Bottom of the lowest band, from local energies, in a centred rectangular lattice with plane group cm

A particle in the infinite continuum has H = −∇² + V, where

V = −0.6 C₁ + 1.5 C₂ − 0.4 C₃
C₁ = cos x cos y
C₂ = cos x sin y
C₃ = sin 2y

The coordinates are the phases bᵢ·r of the conventional cell's reciprocal basis, so ∇² = ∂x² + 2∂y², with energies in units of ħ²b₁²/2m. Reciprocal vectors G = (h, j) have integer entries with h + j even, and |G|² = h² + 2j². Bound the least energy E₀, which is measured from V's mean.

Bounds are rounded outwards (lower ones down, upper ones up). Percentages come from the printed numbers.

Term by term V ≥ −(0.6×1 + 1.5×1 + 0.4×1) = −2.5, and subdividing the cell proves V ≥ v = −1.52. To improve on E₀ ≥ −1.52, write H = (∇ + ∇S)†·(∇ + ∇S) + ε, with S real and periodic. Here ε = V + ∇²S − |∇S|² is the local energy of exp(−S). The first term is nonnegative and annihilates exp(−S), so min ε ≤ E₀ ≤ max ε (Barta).

Build S from C₁, C₂ and C₃. Each symmetrized wave C below has −∇²C = tC, so its coefficient in ∇Cᵢ·∇Cⱼ is that in CᵢCⱼ times (tᵢ + tⱼ − t)/2.

wave | t | size at most
C₁ | 3 | 1
C₂ | 3 | 1
C₃ | 8 | 1
C₄ = cos 2x | 4 | 1
C₅ = cos 2y | 8 | 1
C₆ = cos 2x cos 2y | 12 | 1
C₇ = cos 2x sin 2y | 12 | 1
C₈ = cos x cos 3y | 19 | 1
C₉ = cos x sin 3y | 19 | 1
C₁₀ = cos 4y | 32 | 1

C₁² = 1/4 + (1/4) C₄ + (1/4) C₅ + (1/4) C₆, so |∇C₁|² = 3/4 + (1/4) C₄ − (1/4) C₅ − (3/4) C₆
C₁C₂ = (1/4) C₃ + (1/4) C₇, so ∇C₁·∇C₂ = −(1/4) C₃ − (3/4) C₇
C₁C₃ = (1/2) C₂ + (1/2) C₉, so ∇C₁·∇C₃ = 2 C₂ − 2 C₉
C₂² = 1/4 + (1/4) C₄ − (1/4) C₅ − (1/4) C₆, so |∇C₂|² = 3/4 + (1/4) C₄ + (1/4) C₅ + (3/4) C₆
C₂C₃ = (1/2) C₁ − (1/2) C₈, so ∇C₂·∇C₃ = 2 C₁ + 2 C₈
C₃² = 1/2 − (1/2) C₁₀, so |∇C₃|² = 4 + 4 C₁₀

For S = s₁C₁ + s₂C₂ + s₃C₃, ε has mean −0.75 s₁² − 0.75 s₂² − 4 s₃², and its terms include C₁ times −0.6 − 3 s₁ − 4 s₂s₃, C₂ times 1.5 − 3 s₂ − 4 s₁s₃ and C₃ times −0.4 − 8 s₃ + 0.5 s₁s₂.

The coefficients −0.2, 0.5 and −0.05 would make ∇²S cancel V. Tuned for a term-by-term estimate, S = −0.16 C₁ + 0.48 C₂ − 0.055 C₃ gives
ε = −0.2041 − 0.0144 C₁ + 0.0248 C₂ + 0.0016 C₃ − 0.064 C₄ − 0.0512 C₅ − 0.1536 C₆ − 0.1152 C₇ + 0.1056 C₈ + 0.0352 C₉ − 0.0121 C₁₀.
The waves add up to at most 0.5777 in size, so E₀ ≥ −0.782.

Tuned for the true minimum, S = −0.13 C₁ + 0.4 C₂ − 0.046 C₃ gives
ε = −0.141139 − 0.1364 C₁ + 0.27608 C₂ − 0.058 C₃ − 0.044225 C₄ − 0.035775 C₅ − 0.107325 C₆ − 0.078 C₇ + 0.0736 C₈ + 0.02392 C₉ − 0.008464 C₁₀.
At (0, 0), ε ≈ −0.400, and subdivision proves −0.417 ≤ ε ≤ 0.39 everywhere.

Since min ε is concave in S, it can be maximized numerically, and then proved by subdivision. The listed waves join S in order of their terms' sizes in the last ε above. The shortfall is measured from the upper end of −0.20697 ≤ E₀ ≤ −0.20696, which Ritz's method and a Schur complement give in 463 fully symmetric functions (the ground state is positive, so it has that symmetry).

waves in S | rounded coefficients of C₁, C₂, C₃ | E₀ ≥ | relative shortfall | time
C₁, C₂ and C₃ | −0.13, 0.40, −0.045 | −0.417 | 101% | 26 ms
+ C₆, C₇ | −0.15, 0.44, −0.034 | −0.347 | 68% | 26 ms
+ C₄, C₅, C₈ | −0.16, 0.46, −0.051 | −0.243 | 17% | 48 ms
+ C₉, C₁₀ | −0.16, 0.46, −0.051 | −0.241 | 16% | 62 ms
+ 10 more from the previous row's ε | −0.16, 0.47, −0.052 | −0.2134 | 3.1% | 0.1 s
+ 20 more from the previous row's ε | −0.16, 0.47, −0.053 | −0.2104 | 1.7% | 0.7 s

Add one wave to C₁, C₂ and C₃ and optimize again, for six of the seven others. C₄ with a rounded coefficient of −0.022 gives E₀ ≥ −0.345 (removing 34% of the shortfall), C₅ with −0.0093 gives −0.358 (28%), C₆ with −0.010 gives −0.352 (31%) and C₉ with 0.0028 gives −0.385 (15%). C₇ and C₈ each remove little or nothing.

Second-order perturbation theory gives −0.6²×(1/4)/3 − 1.5²×(1/4)/3 − 0.4²×(1/2)/8 ≈ −0.2275, which is provably too low, by about 9.9% of |E₀|.